The monomer–dimer gas on the square lattice with two types of bond

The infinite square lattice has sites A, B, C and D in each cell (r₁,r₂). With a bare letter meaning cell 0, the bonds of type 1 are the translates of A–B, A–B(−1,0), A–C and A–C(0,−1); those of type 2 are the translates of B–D, B–D(0,−1), C–D and C–D(−1,0). Dimers cover bonds, no two sharing a site, with activity z on type 1 and 2z on type 2, where z = 2. Bound the pressure p = lim (ln Z)/N per site.

Bounds are rounded outwards (lower ones down, upper ones up). Gaps and percentages come from the printed numbers.

By Heilmann–Lieb the matching polynomial's roots are real, with squares x ≤ 4×6 = 24, as a path continues along bonds of total weight at most 6. So p is the mean of g(x) = ½ ln(1 + 2x), whose derivatives alternate in sign. By Godsil, ⟨xᵏ⟩ counts closed walks of length 2k on the tree of self-avoiding paths, each outward step weighted by its activity over z.

From A, the paths of 1, 2, … steps weigh 4, 20, 108, 412, 1892, and the closed walks of 2, 4, … steps 4, 4² + 4×5 = 36, 4³ + 2×4×20 + 4×5² + 108 = 432, then 5884 and 85488.
From B or C, the paths of 1, 2, … steps weigh 6, 30, 126, 562, 2298, and the closed walks of 2, 4, … steps 6, 6² + 2×3 + 2×2×6 = 66, 6³ + 2×6×30 + 2×3² + 2×2×6² + 126 = 864, then 12238 and 181296.
From D, the paths of 1, 2, … steps weigh 8, 32, 144, 592, 2704, and the closed walks of 2, 4, … steps 8, 8² + 4×2×4 = 96, 8³ + 2×8×32 + 4×2×4² + 144 = 1296, then 18592 and 277104.
With four rings of 4 bonds per cell, of total weight 16, the mean first departs from that on the tree of all non-reversing paths at k = 4: 12270 − 8×16/4 = 12238.

For k = 0, 1, …, the moments mₖ = ⟨xᵏ⟩ begin 1, 6, 66, 864, 12238, 181296, 2765412, 43065504. The means of (24 − x)xᵏ begin 18, 78, 720, 8498, 112416, 1585692.

A Gauss, Radau or Lobatto rule replaces the spectrum by a few weighted nodes with the same moments up to order K, fixing none, one or both ends of x's range as nodes. The others are the roots of a polynomial that is orthogonal under the weight which vanishes at those ends. The rule integrates a Hermite interpolant of g, whose remainder has one sign, so rules with a node at 0 give lower bounds and the others upper bounds.
K = 1: Lobatto gives (3/4) g(0) + (1/4) g(24), so p ≥ 0.486.
   Gauss gives g(6), so p ≤ 1.283.
K = 2: Radau gives (5/11) g(0) + (6/11) g(11), so p ≥ 0.855.
   Radau gives (54/59) g(13/3) + (5/59) g(24) ≈ 1.0382 + 0.1649, so p ≤ 1.204.
K = 3: Lobatto gives (191/480) g(0) + 0.5721 g(120/13) + (23/768) g(24) ≈ 0 + 0.849 + 0.058, so p ≥ 0.907.
   Gauss, from the roots of 5x² − 78x + 138, gives 0.6561 g((39 − √831)/5) + 0.3439 g((39 + √831)/5) ≈ 0.5325 + 0.5738, so p ≤ 1.107.
K = 4: Radau, from the roots of 69x² − 1367x + 5101, gives 0.2848 g(0) + 0.4678 g(4.987) + 0.2474 g(14.82) ≈ 0 + 0.560 + 0.423, so p ≥ 0.983.
   Radau, from the roots of 573x² − 8067x + 12037, gives 0.6079 g(1.697) + 0.3823 g(12.38) + 0.009786 g(24) ≈ 0.450 + 0.621 + 0.019, so p ≤ 1.090.
K = 5: Lobatto, from the roots of 36111x² − 662472x + 2180879, gives 0.2595 g(0) + 0.4549 g(4.300) + 0.2823 g(14.05) + 0.003307 g(24) ≈ 0 + 0.514 + 0.476 + 0.006, so p ≥ 0.996.
   Gauss, from the roots of 4359x³ − 106722x² + 639917x − 562026, gives 0.4826 g(1.056) + 0.3320 g(7.821) + 0.1854 g(15.61) ≈ 0.274 + 0.467 + 0.322, so p ≤ 1.063.
K = 6: Radau, from the roots of 281013x³ − 8111751x² + 65655090x − 127286695, gives 0.2038 g(0) + 0.3941 g(2.833) + 0.25787 g(9.9270) + 0.14427 g(16.106) ≈ 0 + 0.3738 + 0.3916 + 0.2527, so p ≥ 1.018.
   Radau, from the roots of 6791463x³ − 156048105x² + 853012998x − 660790601, gives 0.4521 g(0.9248) + 0.33198 g(6.980) + 0.21487 g(15.07) + 0.0010892 g(24) ≈ 0.2367 + 0.4491 + 0.3694 + 0.0021, so p ≤ 1.058.

Gaps are relative to the last row's midpoint, p ≈ 1.04, and some odd K are skipped.
K | p ≥ | p ≤ | gap/p
6 | 1.018 | 1.058 | 3.8%
7 | 1.022 | 1.048 | 2.5%
8 | 1.029 | 1.046 | 1.6%
10 | 1.0338 | 1.0405 | 0.64%
12 | 1.0356 | 1.0385 | 0.28%
13 | 1.0358 | 1.0378 | 0.19%
These rules and 13 exact moments took 0.3 s. The Mayer series begins 6 − 66 + 1152 − 24476 ≈ −23384, with growing terms. Over a range of z, K = 8 gives:
z | p ≥ | p ≤
1/2 | 0.56431 | 0.56514
1 | 0.7825 | 0.7871
2 | 1.029 | 1.046
4 | 1.295 | 1.334
8 | 1.574 | 1.646
20 | 1.951 | 2.081

The covered share of the sites is ρ = ⟨zx/(1 + zx)⟩. Its derivatives in x alternate too, and the rules without the top node are Padé approximants. These are the first few.
ρ ≤ 6z/(1 + 6z) ≤ 0.9231
ρ ≥ 6z/(1 + 11z) ≥ 0.5217
ρ ≤ (30z + 138z²)/(5 + 78z + 138z²) ≤ 0.8584
ρ ≥ (414z + 3648z²)/(69 + 1367z + 5101z²) ≥ 0.6644
ρ ≤ (26154z + 352638z² + 562026z³)/(4359 + 106722z + 639917z² + 562026z³) ≤ 0.8193
K = 13 gives 0.7636 ≤ ρ ≤ 0.7725. The Bethe approximation, which ignores rings, gives p ≈ 1.0331, and that lies 0.26% of p below the lower bound.